Charge transfer with four strictly correlated electrons on 8 sites of a triangular lattice

A finite lattice model has four electrons, at most one per site. Along two unit vectors at 60°, the sites are A (1,0), B (0,1), C (1,1), D (0,2), E (5,0), F (4,1), G (5,1), H (4,2):

   A       E
  B C     F G
   D       H

The Coulomb pair energy 36/r is rounded to w = 36, 21, 12, 10, 9, 8, 8, 7 at squared distances r² = 1, 3, 9, 13, 16, 19, 21, 25. For 0 ≤ x ≤ 0.8 the mean occupations are ρ = A x, B 0.4, C 0.4, D 0.9 − x, E 0.4, F 0.2 + x, G 0.9 − x, H 0.8. A plan is a mixture of configurations (lists of occupied sites) with these means, and V(x) is the least mean repulsion of any plan.

The pair energies are
   B  C  D  E  F  G  H
A 36 36 21  9 10  8  8
B    36 36  8  9  7  8
C       36 10 12  9 10
D           8 10  8  9
E             36 36 21
F                36 36
G                   36

Lower bounds. For a potential u on the sites, let c be the least of repulsion minus summed u over the 70 configurations. Averaging over a plan gives V(x) ≥ c + Σ u_i ρ_i(x), a line of slope u_A + u_F − u_D − u_G. Each u below is optimal at the stated x, and a configuration that attains c is in brackets.
1. At x = 0, u = (0, 14, 18, 16, 28, 44, 42, 42) has c = 76 − 86 = −10 (ADEH) and Σuρ = 118.6 − 14x, so V ≥ 108.6 − 14x.
2. At x = 0.8, u = (15, 13, 18, 0, 26, 44, 25, 26) has c = 106 − 97 = 9 (ABFG) and Σuρ = 74.9 + 34x, so V ≥ 83.9 + 34x.
3. Lines 1 and 2 cross at x ≈ 0.51, where u = (11, 10, 17, 0, 25, 43, 39, 40) has c = 107 − 107 = 0 (ACGH) and Σuρ = 96.5 + 15x, so V ≥ 96.5 + 15x.
4. Lines 1 and 3 cross at x ≈ 0.42, where u = (0, 11, 18, 13, 26, 44, 40, 41) has c = 76 − 80 = −4 (ADEH) and Σuρ = 111.3 − 9x, so V ≥ 107.3 − 9x.
5. Lines 2 and 3 cross at x ≈ 0.66, where u = (15, 13, 18, 0, 26, 44, 39, 40) has c = 106 − 111 = −5 (ABFG) and Σuρ = 98.7 + 20x, so V ≥ 93.7 + 20x.
6. Lines 1 and 4 cross at x = 0.26, where u = (0, 13, 18, 15, 28, 44, 42, 41) has c = 76 − 84 = −8 (ADEH) and Σuρ = 116.5 − 13x, so V ≥ 108.5 − 13x.
7. Lines 3 and 5 cross at x = 0.56, where u = (13, 11, 18, 0, 26, 44, 39, 40) has c = 94 − 97 = −3 (ACEH) and Σuρ = 97.9 + 18x, so V ≥ 94.9 + 18x.

Upper bounds. At both ends, and wherever the highest line changes, a plan attains it:
x = 0: 0.4 CDGH + 0.2 BDFG + 0.2 DEGH + 0.1 BDEH + 0.1 BEGH costs 0.4·108 + 0.2·106 + 0.2·118 + 0.1·90 + 0.1·116 = 108.6.
Lines 1 and 6, x = 0.1: 0.4 CDGH + 0.2 BDFG + 0.1 ADEH + 0.1 BEFH + 0.1 BEGH + 0.1 DEGH costs 0.4·108 + 0.2·106 + 0.1·76 + 0.1·118 + 0.1·116 + 0.1·118 = 107.2.
Lines 6 and 4, x = 1.2/4 = 0.3: 0.3 BEFH + 0.2 ADGH + 0.2 CDGH + 0.1 ADEH + 0.1 BCFG + 0.1 CDFG costs 0.3·118 + 0.2·90 + 0.2·108 + 0.1·76 + 0.1·109 + 0.1·111 = 104.6.
Lines 4 and 3, x = 10.8/24 = 0.45: 0.25 ADEH + 0.2 BCFG + 0.15 ADFH + 0.15 BEFH + 0.15 CFGH + 0.05 ADGH + 0.05 BCGH costs 0.25·76 + 0.2·109 + 0.15·94 + 0.15·118 + 0.15·139 + 0.05·90 + 0.05·106 = 103.25.
Lines 3 and 7, x = 1.6/3 = 8/15: 7/30 ADFH + 7/30 BEFH + 1/6 ACGH + 1/6 BCFG + 0.1 ADEH + 1/15 CEFH + 1/30 ADFG costs (7/30)·94 + (7/30)·118 + (1/6)·107 + (1/6)·109 + 0.1·76 + (1/15)·125 + (1/30)·93 = 104.5.
Lines 7 and 5, x = 1.2/2 = 0.6: 0.3 BEFH + 0.2 ACFH + 0.1 ACGH + 0.1 ADEH + 0.1 ADFG + 0.1 ADFH + 0.1 BCFG costs 0.3·118 + 0.2·112 + 0.1·107 + 0.1·76 + 0.1·93 + 0.1·94 + 0.1·109 = 105.7.
Lines 5 and 2, x = 9.8/14 = 0.7: 0.3 ACFH + 0.3 BEFH + 0.1 ABFH + 0.1 ACFG + 0.1 ADEH + 0.1 ADFG costs 0.3·112 + 0.3·118 + 0.1·107 + 0.1·111 + 0.1·76 + 0.1·93 = 107.7.
x = 0.8: 0.3 ACFH + 0.2 ABFH + 0.2 BEFH + 0.1 ACFG + 0.1 ADEF + 0.1 AEFH costs 0.3·112 + 0.2·107 + 0.2·118 + 0.1·111 + 0.1·94 + 0.1·120 = 111.1.
Mixing neighbouring plans attains it in between, so V is exact throughout. Its greatest sag below its end-to-end chord is 6.76, and relative to that the largest gap was 42% with 2 lines, 12% with 3, 7.6% with 4, 2.4% with 5 and 1.2% with 6.

At a kink two potentials are optimal, so their difference stops a combination of counts n from fluctuating:
x | slope | in every optimal plan
0.1 | −14 → −13 | n(BDH) = 2
0.3 | −13 → −9 | n(ACFH) = 2
0.45 | −9 → 15 | n(A) − n(D) = 0
8/15 | 15 → 18 | n(A) − n(DGH) = −1
0.6 | 18 → 20 | n(AB) = 1
0.7 | 20 → 34 | n(GH) = 1
For any bias b between −9 and 15, V(x) − bx is least at x = 0.45.